A two-dimensional donor in a disc with a magnetic field and a Robin wall: local-energy bounds

In effective atomic units, H = ½(−i∇ + A)² − 2/r acts in the 2D continuum region r < 1, with ∂ψ/∂r = −2ψ at r = 1. The vector potential A_φ = 4r describes a uniform field B = 8. States go as e^(imφ). Bound E, the lowest level with m = −1, from both sides. Levels are counted within that sector.

Bounds are rounded outwards (lower ones down, upper ones up). Gaps come from the printed numbers.

Here ½(m/r + A_φ)² = 0.5/r² − 4 + 8r².

Put r = x and write the radial function as r f(x). On 0 < x < 1,
  Hf = [−x f″ − 3f′ − (4 + 8x − 16x³)f]/(2x).
The boundary condition is f′(1) = −3f(1). If f > 0 inside, E lies between the extremes of the local energy e = Hf/f (Barta). For e to stay finite, f needs f′(0) = −(4/3)f(0) (the cusp).

For f = a₀ + a₁x + a₂x² that means 4a₀ + 3a₁ = 0 and 3a₀ + 4a₁ + 5a₂ = 0, so f = 15 − 20x + 7x². Then e = (−48 + 66x + 92x² − 160x³ + 56x⁴)/(15 − 20x + 7x²), which is least at x = 0 and greatest at x = 1, so −3.2 ≤ E ≤ 3.

Degree 4 allows:
  f = 12 − 16x − 3x² + 13x³ − 5x⁴,
  f′ = −16 − 6x + 39x² − 20x³,
  f″ = −6 + 78x − 60x²,
  2x·Hf = −8x − 55x² + 284x³ − 340x⁴ − 8x⁵ + 208x⁶ − 80x⁷,
  e = (−8 − 55x + 284x² − 340x³ − 8x⁴ + 208x⁵ − 80x⁶)/(24 − 32x − 6x² + 26x³ − 10x⁴).
Expand both polynomials in x^j(1 − x)^(6 − j):
j | numerator | denominator | ratio
0 | −8 | 24 | −0.33
1 | −103 | 112 | −0.92
2 | −111 | 194 | −0.57
3 | 86 | 162 | 0.53
4 | 6 | 72 | 0.08
5 | −15 | 18 | −0.83
6 | 1 | 2 | 0.50
The denominators are positive, so f has no other zero and e is a weighted mean of the ratios. Rows 1 and 3, rounded outwards, prove −0.92 ≤ E ≤ 0.54. Subdivision sharpens that to −0.59 ≤ E ≤ 0.50, with e least near x = 0.20.

Degree 7 does better:
  f = 51 − 68x − 14x² + 34x³ + 52x⁴ − 88x⁵ + 45x⁶ − 8x⁷,
  f′ = −68 − 28x + 102x² + 208x³ − 440x⁴ + 270x⁵ − 56x⁶,
  f″ = −28 + 204x + 624x² − 1760x³ + 1350x⁴ − 336x⁵,
  2x·Hf = −24x + 90x² − 456x³ + 1512x⁴ − 2448x⁵ + 1572x⁶ + 504x⁷ − 1344x⁸ + 720x⁹ − 128x¹⁰,
  e = (−12 + 45x − 228x² + 756x³ − 1224x⁴ + 786x⁵ + 252x⁶ − 672x⁷ + 360x⁸ − 64x⁹)/(51 − 68x − 14x² + 34x³ + 52x⁴ − 88x⁵ + 45x⁶ − 8x⁷).
Expand both polynomials in x^j(1 − x)^(9 − j):
j | numerator | denominator | ratio
0 | −12 | 51 | −0.2353
1 | −63 | 391 | −0.1611
2 | −300 | 1278 | −0.2347
3 | −588 | 2316 | −0.2539
4 | −468 | 2580 | −0.1814
5 | −336 | 1858 | −0.1808
6 | −192 | 879 | −0.2184
7 | −60 | 267 | −0.2247
8 | −12 | 48 | −0.2500
9 | −1 | 4 | −0.2500
Rows 3 and 1 prove −0.2539 ≤ E ≤ −0.1611. Subdivision sharpens that to −0.2500 ≤ E ≤ −0.2061, with e least at x = 1.

The next level in the sector is Δ ≈ 11.0 higher. Polynomials fitted to flatten e about a numerical solution's energy, checked exactly, give:
degree | lower | upper | gap/Δ | seconds
4 | −0.46 | 0.02 | 0.044 | 0.007
6 | −0.247 | −0.189 | 0.0053 | 0.01
8 | −0.2174 | −0.2143 | 2.8e-4 | 0.01
10 | −0.215904 | −0.215807 | 8.8e-6 | 0.02
13 | −0.21585546 | −0.21585533 | 1.2e-8 | 0.03

At E ≈ −0.2159 the eigenfunction's series begins 1 − 1.33x − 0.279x² + 0.747x³ + 0.630x⁴ − 0.843x⁵, and f/51 begins 1 − 1.33x − 0.275x² + 0.667x³ + 1.02x⁴ − 1.73x⁵. The printed f of degree 7 has ⟨r⟩ ≈ 0.5796, against 0.5798 for the eigenfunction (both uncertified). Its bounds are 0.0040 Δ apart, while its mean energy is only 5.5e-7 Δ above E (from unrounded values).

Local-energy bounds on the same level as the outer wall moves:
outer wall's r | lower | upper
0.7 | 0.070 | 0.071
0.9 | −0.289 | −0.288
1 | −0.216 | −0.215
1.3 | 0.080 | 0.081
The level crosses zero between r = 0.7 and 0.9.
The level crosses zero between r = 1 and 1.3.
Enlarging the cavity from 0.9 to 1 raises the level, which couldn't happen with ψ = 0 on that wall.